Sturm sequences for nine atoms in a Kerr cavity with seven excitations

A boson a and a spin 9/2 have H = Ua†²a² + δa†a + g(a†S⁻ + aS⁺), with a†a + Sᶻ = 5/2. Enclose the two lowest levels E₀ and E₁ for
  (a) U = −1, δ = 2, g = 1
  (b) U = 2, δ = −1, g = 3
  (c) U = −1, δ = −1, g = 3
  (d) U = −2, δ = −3, g = 2

Bounds are rounded outwards (lower ones down, upper ones up), and square roots are rounded up. Percentages come from the rounded numbers as printed, and are rounded up.

(a) In the states with k photons, for k = 0 to 7, H is tridiagonal, and the squared element from k to k + 1 is cₖ = g²(k + 1)(7 − k)(k + 3). The diagonal is d = (0, 2, 2, 0, −4, −10, −18, −28), and c = (21, 48, 75, 96, 105, 96, 63). With √c ≤ (4.6, 7, 8.7, 9.8, 10.3, 9.8, 8), Gershgorin gives E₀ ≥ −36. Gaussian elimination writes H − E as a sum of squares, weighted by the pivots q₀ = d₀ − E and qₖ₊₁ = dₖ₊₁ − E − cₖ/qₖ. By Sylvester's law of inertia, as many are negative as there are levels below E. They are exact fractions, shown rounded:
E | pivots (rounded) | levels below E
−33.8 | 33.80, 35.18, 34.44, 31.62, 26.76, 19.88, 10.97, 0.06 | 0
−33.7 | 33.70, 35.08, 34.33, 31.52, 26.65, 19.76, 10.84, −0.11 | 1
−23 | 23.00, 24.09, 23.01, 19.74, 14.14, 5.57, −12.23, 0.15 | 1
−22.9 | 22.90, 23.98, 22.90, 19.62, 14.01, 5.40, −12.86, −0.20 | 2
So −33.8 < E₀ < −33.7 and −23 < E₁ < −22.9. E₁ − E₀ is 10.8 to within 1.0%.

(b) The diagonal is d = (0, −1, 2, 9, 20, 35, 54, 77), and c = (189, 432, 675, 864, 945, 864, 567). With √c ≤ (13.8, 20.8, 26, 29.4, 30.8, 29.4, 23.9), Gershgorin gives E₀ ≥ −46.4.
E | pivots (rounded) | levels below E
−37.6 | 37.60, 31.57, 25.92, 20.56, 15.57, 11.90, 18.99, 84.75 | 0
−37.5 | 37.50, 31.46, 25.77, 20.31, 14.95, 9.28, −1.56, 478.75 | 1
−19.4 | 19.40, 8.66, −28.50, 52.09, 22.81, 12.97, 6.81, 13.12 | 1
−19.3 | 19.30, 8.51, −29.48, 51.20, 22.42, 12.16, 2.23, −157.64 | 2
So −37.6 < E₀ < −37.5 and −19.4 < E₁ < −19.3. E₁ − E₀ is 18.2 to within 0.6%.

(c) The diagonal is d = (0, −1, −4, −9, −16, −25, −36, −49), and c = (189, 432, 675, 864, 945, 864, 567). With √c ≤ (13.8, 20.8, 26, 29.4, 30.8, 29.4, 23.9), Gershgorin gives E₀ ≥ −89.3.
E | pivots (rounded) | levels below E
−79.4 | 79.40, 76.02, 69.72, 60.72, 49.17, 35.18, 18.84, 0.31 | 0
−79.3 | 79.30, 75.92, 69.61, 60.60, 49.04, 35.03, 18.64, −0.12 | 1
−58.2 | 58.20, 53.95, 46.19, 34.59, 17.22, −21.68, 62.05, 0.06 | 1
−58.1 | 58.10, 53.85, 46.08, 34.45, 17.02, −22.42, 60.64, −0.25 | 2
So −79.4 < E₀ < −79.3 and −58.2 < E₁ < −58.1. E₁ − E₀ is 21.2 to within 0.5%.

(d) The diagonal is d = (0, −3, −10, −21, −36, −55, −78, −105), and c = (84, 192, 300, 384, 420, 384, 252). With √c ≤ (9.2, 13.9, 17.4, 19.6, 20.5, 19.6, 15.9), Gershgorin gives E₀ ≥ −120.9.
E | pivots (rounded) | levels below E
−114 | 114.00, 110.26, 102.26, 90.07, 73.74, 53.30, 28.80, 0.25 | 0
−113 | 113.00, 109.26, 101.24, 89.04, 72.69, 52.22, 27.65, −1.11 | 1
−85 | 85.00, 81.01, 72.63, 59.87, 42.59, 20.14, −12.07, 0.88 | 1
−84 | 84.00, 80.00, 71.60, 58.81, 41.47, 18.87, −14.35, −3.44 | 2
So −114 < E₀ < −113 and −85 < E₁ < −84. E₁ − E₀ is 29 to within 3.5%.